The scattering parameter of the finite-range potential (1 − 2r)²/r in four dimensions, ℓ = 0, bounded by its Born series

In the continuum in four dimensions, H = −∇² + g v(r) (ħ = 1, mass ½), with v(r) = (1 − 2r)²/r for r < 1 and v = 0 beyond. At zero energy and ℓ = 0 the radial function R approaches 1 − a/r². How tightly do N Born terms confine a at g = −10.1 and g = 40, and what changes with ℓ = 1?

Bounds are rounded outwards (lower ones down, upper ones up), as is the limit on the eigenvalues x, but coefficients in formulas go to the nearest. Percentages, except shares of μ, come from the printed numbers.

Expand R = Σ(−g)ⁿfₙ from the free solution f₀ = 1. Later orders are bounded and solve −fₙ₊₁″ − 3fₙ₊₁′/r = v fₙ with fₙ₊₁′(1) = −2fₙ₊₁(1). Then a = m₀g − m₁g² + m₂g³ − …, with mₙ = fₙ₊₁(1).

v f₀ = 1/r − 4 + 4r
f₁ = 1/6 − r/3 + r²/2 − 4r³/15
m₀ = 1/15 ≈ 0.06666667
v f₁ = 1/(6r) − 1 + 5r/2 − 18r²/5 + 46r³/15 − 16r⁴/15
f₂ = 4/225 − r/18 + r²/8 − r³/6 + 3r⁴/20 − 46r⁵/525 + r⁶/45
m₁ = 13/2520 ≈ 0.005158730
v f₂ = 4/(225r) − 19/150 + 251r/600 − 8r²/9 + 79r³/60 − 237r⁴/175 + 1532r⁵/1575 − 692r⁶/1575 + 4r⁷/45
f₃ = 2539/1587600 − 4r/675 + 19r²/1200 − 251r³/9000 + r⁴/27 − 79r⁵/2100 + 79r⁶/2800 − 1532r⁷/99225 + 173r⁸/31500 − 4r⁹/4455
m₂ = 721/1782000 ≈ 0.0004046016
m₃ = 61987/1945944000, m₄ ≈ 2.511792×10⁻⁶, m₅ ≈ 1.981934×10⁻⁷, m₆ ≈ 1.564313×10⁻⁸

These are moments of a positive measure μ on the eigenvalues x of the Birman–Schwinger kernel K = √v (−∇²)⁻¹ √v, and a = ∫ g dμ/(1 + gx). Here Tr K = 1/6 ≈ 0.16667 and Tr K² = 7/900 ≈ 0.0077778, which exceeds each x², so 0 < x < 1/11.3. For g > −11.3, Jensen's inequality for dμ shows that (g/15)/(1 + 13g/168) is below a for repulsion and above it for attraction. For x dμ it gives a ≤ g/15 − (13g²/2520)/(1 + 5047g/64350). For (1 − 11.3x)dμ, whose mean is (m₁ − 11.3m₂)/(m₀ − 11.3m₁) = 73189/1044450, it gives a ≥ 0.0402236g/(1 + 73189g/1044450) + 0.0264430g/(1 + 10g/113). With m₀m₂ − m₁² = 1891/5239080000, m₀m₃ − m₁m₂ = 17/467026560 and m₁m₃ − m₂² ≈ 6.2614×10⁻¹⁰, the two-point Gauss rule sharpens the first formula to (g/15 + 10769g²/6883240)/(1 + 14875g/147498 + 0.00173475g²). Decimals are shown rounded, while these formulas, the Born sums and the bounds use unrounded ones. The tables use such rules for N moments, fixing nodes at the ends of the range as needed (Radau, Lobatto), and gaps are relative to a as found by direct integration.

At g = −10.1 the sector has no bound state, since 10.1 < 11.3:
N | Born sum | lower | upper | gap
1 | −0.6733 | −6.35 | −0.67 | 175%
2 | −1.200 | −5.63 | −3.08 | 78%
3 | −1.616 | −3.91 | −3.205 | 22%
4 | −1.948 | −3.46 | −3.2435 | 6.7%
5 | −2.212 | −3.288 | −3.24924 | 1.2%
6 | −2.422 | −3.2544 | −3.249855 | 0.14%
7 | −2.590 | −3.24999 | −3.2498697 | 0.0037%
Direct integration (uncertified) gives −3.2498711, so the four-term sum misses by 40% and the Gauss rule by 0.20%.

At g = 40 the series diverges, its radius being below m₀/m₁ ≈ 12.92:
N | Born sum | lower | upper | gap
1 | 2.667 | 0.587 | 2.67 | 314%
2 | −5.587 | 0.651 | 0.849 | 30%
3 | 20.31 | 0.6560 | 0.6717 | 2.4%
4 | −61.24 | 0.6619 | 0.6676 | 0.86%
5 | 196.0 | 0.66247 | 0.66366 | 0.18%
6 | −615.8 | 0.663296 | 0.66356 | 0.040%
7 | 1947 | 0.663302 | 0.6633184 | 0.0025%
Direct integration (uncertified) gives 0.6633136, so the upper bound has 75% of the slack at N = 4. The hard sphere's a ≤ 1 beats the upper bound up to N = 1.

With ℓ = 1, R approaches r − a/r³, R/r = Σ(−g)ⁿfₙ, f₀ = 1 and −fₙ₊₁″ − 5fₙ₊₁′/r = v fₙ with fₙ₊₁′(1) = −4fₙ₊₁(1):
v f₀ = 1/r − 4 + 4r
f₁ = 1/12 − r/5 + r²/3 − 4r³/21
m₀ = 11/420 ≈ 0.02619048
v f₁ = 1/(12r) − 8/15 + 22r/15 − 244r²/105 + 44r³/21 − 16r⁴/21
f₂ = 1/240 − r/60 + 2r²/45 − 22r³/315 + 61r⁴/840 − 44r⁵/945 + 4r⁶/315
m₁ = 13/15120 ≈ 0.0008597884
v f₂ = 1/(240r) − 1/30 + 23r/180 − 11r²/35 + 89r³/168 − 233r⁴/378 + 185r⁵/378 − 32r⁶/135 + 16r⁷/315
f₃ = 71/423360 − r/1200 + r²/360 − 23r³/3780 + 11r⁴/1120 − 89r⁵/7560 + 233r⁶/22680 − 185r⁷/29106 + r⁸/405 − 16r⁹/36855
m₂ = 3727/129729600 ≈ 0.00002872899
m₃ = 1129/1173553920
Now Tr K = 1/12 ≈ 0.083333 and Tr K² = 1/720 ≈ 0.0013889, so 0 < x < 1/26. For g > −26, (9251g/567252)/(1 + 563g/19140) + (1001g/101295)/(1 + g/26) ≤ a ≤ 11g/420 − (13g²/15120)/(1 + 3727g/111540). At g = −10.1 that is −0.39755 ≤ a ≤ −0.396908, around the integrated −0.39696030, a gap of 0.16% instead of 22%. The Gauss rule (11g/420 + 8983g²/72606240)/(1 + 23803g/633864 + 0.000135850g²) gives a ≤ −0.39695966. Numerically, the largest x is 1/29.85 instead of 1/12.67, and its share of μ 98% instead of 97%.